Gap of a valence-bond solid of spin 5/2

An infinite chain repeats the sites A, B, of spins 5/2, 5/2. H = Σhᵢ has P(4) + (1/2)P(5) on AB and P(3) + (1/2)P(4) + (1/3)P(5) on BA, where P(J) projects two neighbours on total spin J. Bound the bulk gap Δ.

All bounds are rounded outwards (lower ones down, upper ones up). The percentage width comes from the printed bounds, as does the percentage after “at least”, which is rounded down.

The ground state Ω has n = 2, 3 spin-½ singlets on AB, BA, which caps J at 3, 2, and is unique by the AKLT argument. With x = Sᵢ·Sᵢ₊₁:
AB, BA: J = 0, 1, 2, 3, 4, 5 has x = −35/4, −31/4, −23/4, −11/4, 5/4, 25/4

Upper bounds. The single mode ΣuᵢSᵢᶻΩ is orthogonal to Ω. Sᵢᶻ raises a bond's total spin J by at most 1, so the bond costs K|uᵢ − uᵢ₊₁|², with K the product of the top J's probability, the mean squared matrix element and the first penalty. Correlations are ⟨SᵢᶻSⱼᶻ⟩ = (Sᵢ+1)(Sⱼ+1)/3 times −n/(n+2) for each bond between.
bond | J: probability | squared element | K | −n/(n+2)
AB | 0: 1/8, 1: 63/200, 2: 7/20, 3: 21/100 | 3 → 4: 20/21 | 1/5 | −1/2
BA | 0: 2/9, 1: 7/15, 2: 14/45 | 2 → 3: 27/20 | 21/50 | −3/5
For uᵢ = (−1)ⁱ a cell has energy 62/25 and squared norm 77/3, so Δ ≤ 186/1925. Optimizing a plane wave that alters Ω's matrix-product tensors on 1, 2, 3 sites (17, 98, 486 parameters, 2 s) gives Δ ≤ 0.0927, 0.0635, 0.0575 at a phase per cell of 0. On 2 sites, waves with Sᶻ = 0, 1, 2 give 0.0635, 0.0635, 0.151.

On three sites the penalized spins of the two bonds overlap by 6j symbols. The lowest sectors of h₁ + h₂ with several states in which both bonds can be penalized:
sites | total spin | bond spins | overlaps | least nonzero level
ABA | 3/2 | 4 × 3,4 | [[√21/14,1/14]] | 392E³ − 980E² + 741E − 174 = 0, E = 0.4914
ABA | 5/2 | 4,5 × 3,4,5 | [[19√7/84,1/4,√11/84], [5√77/252,√11/84,1/252]] | 0.2797
ABA | 7/2 | 4,5 × 3,4,5 | [[√77/14,1/2,1/7], [√77/21,1/7,1/42]] | 0.06454
ABA | 9/2 | 4,5 × 3,4,5 | [[√35/28,19/28,√91/28], [√65/12,√91/28,1/12]] | 84672E⁴ − 282240E³ + 311641E² − 130392E + 18084 = 0, E = 0.3083
ABA | 11/2 | 4,5 × 3,4,5 | [[−√13/6,1/2,√14/6], [√182/18,√14/6,2/9]] | 3888E³ − 12960E² + 12628E − 3309 = 0, E = 0.4209
ABA | 13/2 | 4,5 × 4,5 | [[−1/2,√3/2], [√3/2,1/2]] | 48E² − 112E + 63 = 0, E = (14 − √7)/12
BAB has the same least levels as ABA.
Over all sectors, listed or not, the nonzero levels are at least 0.0645 on ABA and BAB. As H² ≥ Σ(hᵢ + hᵢ₊₁)² − Σhᵢ², and h² is at most its largest weight times h, H² ≥ γH holds with γ, set by AB, equal to 0.0645 + 0.0645 − 1, which is not positive.

Lower bounds. Let εₘ be the least nonzero level of m consecutive terms with open ends. Terms more than 1 apart commute, so their products are ≥ 0, and ‖h‖ ≤ 1. Squaring the block and adding its translates, as Knabe did, then gives Δ ≥ (mεₘ − 1)/(m − 1), which no length below makes positive. More flexibly, a semidefinite program makes Σᵢⱼhᵢhⱼ/(m − |i − j|) − γΣhᵢ/m + Y⊗1 − 1⊗Y ≥ 0 on the block, where Y acts on the excited states of m − 1 terms, within each total spin. Over all translates Y cancels and only distant products are missing, so H² ≥ γH and Δ ≥ γ.
m | largest matrix | εₘ ≥ | its total spin and sites | unknowns in Y | γ | seconds
2 | 6 | 0.0645 | 7/2, ABA | 5 | fails (≈ −0.68) | 0.05
3 | 24 | 0.0582 | 2, ABAB | 114 | fails (≈ −0.076) | 0.2
4 | 120 | 0.0629 | 7/2, ABABA | 2704 | 0.0350 | 9

What mattered at m = 4. Each version of that inequality is limited by a worst block state (uncertified), whose products at distance 0, 1, … add up to about the best γ, in units of its energy. With Y = 0 it has 16, 34, 34, 16% of its energy on successive terms (averaged over degenerate states), whereas Y forces equal shares, on average over where the block starts.
version | % of its energy in the leading parts of h | products by distance | γ
Y = 0 | AB(4): 40, BA(3): 37, BA(4): 13, AB(5): 9, the rest: 1 | 0.884, −1.174, 0.141, 0.006 | none
no products beyond distance 1 | AB(4): 37, BA(3): 35, BA(4): 15, AB(5): 12, the rest: 1 | 0.859, −1.112 | none
full | AB(4): 41, BA(3): 37, BA(4): 12, AB(5): 9, the rest: 1 | 0.8882, −1.0119, 0.1501, 0.0086 | 0.0350

So 0.0350 ≤ Δ ≤ 0.0575, a width of 39% of the upper bound. The bound from the best explicit u above is too high by at least 68%.